Rydberg blockade on a 23-site patch of the kagome lattice, at detuning Δ = 1.5

23 atoms sit on a triangular grid of spacing 1 (dots are empty):
 .   .   1   2   .
   .   .   3   .
 .   4   5   6   7
   .   8   .   9
10  11  12  13  14
  15   .  16   .
17  18  19  20   .
   .  21   .   .
 .  22  23   .   .
A radius of 1.9 blockades 62 pairs. No such pair may be doubly excited. In units of half the Rabi frequency, H = −Σ σˣᵢ − Δk on the allowed configurations, where k counts excited atoms and Δ = 1.5. Bound the lowest energy E₀.

Bounds, including those on Hψ/ψ, ⟨k⟩ and the cliques' levels, are rounded outwards (lower ones down, upper ones up). Widths come from the printed bounds.

Keeping the blockade only inside the cliques {1,2,3}, {4,5,8}, {6,7,9}, {10,11,15}, {12,13,16}, {14}, {17,18,21}, {19,20}, {22,23} enlarges the space, which can only lower the energy. Each clique is then a superatom whose drive grows as √size, with lowest level −(1.5 + √(2.25 + 4×3))/2 > −2.638, −(1.5 + √(2.25 + 4×2))/2 > −2.351 and −(1.5 + √(2.25 + 4×1))/2 = −2, so E₀ ≥ −6×2.638 − 2×2.351 − 2 = −22.53.

Off-diagonal elements are ≤ 0, so E₀ ≥ min Hψ/ψ for any ψ > 0 (Barta). The N(k) configurations with k excitations leave at most F(k) atoms free to be excited. Take ψ = 0.98ᵏ. Then Hψ/ψ (last column) is lowest for an excited set that leaves the most free:
k | N | such a set | its free atoms | F | −k/0.98 − 1.5k − 0.98F ≥
0 | 1 | {} | {1…23} | 23 | −22.54
1 | 23 | {1} | {4,6…23} | 19 | −21.15
2 | 191 | {1,4} | {6,7,9,10,12…23} | 16 | −20.73
3 | 731 | {1,4,10} | {6,7,9,12,13,14,16,18…23} | 13 | −20.31
4 | 1387 | {1,4,6,14} | {10,12,15,17…23} | 10 | −19.89
5 | 1318 | {1,4,6,10,14} | {12,18…23} | 7 | −19.47
6 | 608 | {1,4,6,10,12,14} | {18,20,21,22,23} | 5 | −20.03
7 | 121 | {1,4,6,10,12,14,20} | {18,22,23} | 3 | −20.59
8 | 16 | {1,4,6,10,12,14,18,20} | {23} | 1 | −21.15
9 | 1 | {1,4,6,10,12,14,18,20,23} | {} | 0 | −22.69
So this ψ gives E₀ ≥ −22.69. From above, ψ = 3.3ᵏ weights the rows by N×10.89ᵏ, mostly k = 5 (2.3%), k = 6 (11.6%), k = 7 (25.1%), k = 8 (36.2%) and k = 9 (24.6%). The unrounded weights give ⟨k⟩ ≥ 7.684, so E₀ ≤ −(1.5 + 2/3.3)⟨k⟩ ≤ −16.18.

Now let ψ be any function of k. Barta gives E₀ ≥ −20.17 if every ratio r(k) = ψ(k+1)/ψ(k) has F(k)r(k) ≤ 20.17 − 1.5k − k/r(k−1). Rounding each down:
  r(0) = 20.17/23 → 0.8769
  r(1) = (20.17 − 1.5 − 1/0.8769)/19 → 0.9226
  r(2) = (20.17 − 3 − 2/0.9226)/16 → 0.9376
  r(3) = (20.17 − 4.5 − 3/0.9376)/13 → 0.9592
  r(4) = (20.17 − 6 − 4/0.9592)/10 → 0.9999
  r(5) = (20.17 − 7.5 − 5/0.9999)/7 → 1.0956
  r(6) = (20.17 − 9 − 6/1.0956)/5 → 1.1387
  r(7) = (20.17 − 10.5 − 7/1.1387)/3 → 1.1742
  r(8) = (20.17 − 12 − 8/1.1742)/1 → 1.3568
and finally 20.17 − 13.5 − 9/1.3568 ≈ 0.037 ≥ 0. This is a tridiagonal eigenproblem with squared off-diagonals (k+1)F(k) = 23, 38, 48, 52, 50, 42, 35, 24, 9. Rayleigh's upper bound replaces F(k) by its mean (k+1)N(k+1)/N(k), giving 23, 2²×191/23 ≈ 33.2, 3²×731/191 ≈ 34.4, 4²×1387/731 ≈ 30.4, 5²×1318/1387 ≈ 23.8, 6²×608/1318 ≈ 16.6, 7²×121/608 ≈ 9.75, 8²×16/121 ≈ 8.46, 9²×1/16 ≈ 5.06.

Or each excited atom brings its own factor:
atoms | neighbours | factor | true occupation ≈
1, 23 | 1: {2,3,5} | 1.2 | 0.77
2, 22 | 2: {1,3,6} | 0.89 | 0.01
4, 20 | 4: {3,5,8,11} | 1.2 | 0.80
7, 17 | 7: {3,6,9,14} | 0.89 | 0.01
10, 14 | 10: {8,11,15,17} | 1.2 | 0.77
3, 21 | 3: {1,2,4,5,6,7} | 0.5 | 0.001
9, 15 | 9: {5,6,7,12,13,14} | 0.5 | 0.001
5, 19 | 5: {1,3,4,6,8,9,12} | 0.89 | 0.0001
6, 18 | 6: {2,3,5,7,8,9,13} | 1.2 | 0.75
8, 16 | 8: {4,5,6,10,11,12,13} | 0.5 | 0.0001
11, 13 | 11: {4,8,10,12,15,16,18} | 0.89 | 0.0001
12 | 12: {5,8,9,11,13,15,16,19} | 1.2 | 0.79
Of the 4397 configurations, none is worse than the first of these three:
  {3,8,9,15,16,21} excited, none free: −9 − 6/0.5 ≥ −21.000
  {1,4,6,10,12,14,18,20,23} excited, none free: −13.5 − 9/1.2 ≥ −21.000
  {2,5,7,11,13,17,19,22} excited, none free: −12 − 8/0.89 ≥ −20.989
So E₀ ≥ −21.000, against −22.69 with one factor.

Barta's and Rayleigh's bounds, each optimized separately, with parameters counted after symmetry and widths relative to the 4.5913 that driving provably gains below −13.5:
  ψ(k), from the two tridiagonal eigenvalues (9 parameters): [−20.1689, −16.2861], 85%
  a factor per excited atom (12 parameters): [−20.9746, −18.0834], 63%
  × a function of k (20 parameters): [−19.3635, −18.0846], 28%
  × a factor per free atom (32 parameters, 0.7 s): [−18.2180, −18.0909], 2.8%
  × pair factors at distance 2 in the blockade graph (80 parameters, 6 s): [−18.1238, −18.0911], 0.71%
  eigenvector (all 4397 configurations): [−18.0914, −18.0913]

Eigenvectors also give E₀ ≥ −16.3844 at Δ = 1.25 and −19.8925 at 1.75. By concavity in Δ, the ground state's ⟨k⟩ lies between 4(18.0913 − 16.3844) = 6.8276 and 4(19.8925 − 18.0913) = 7.2048.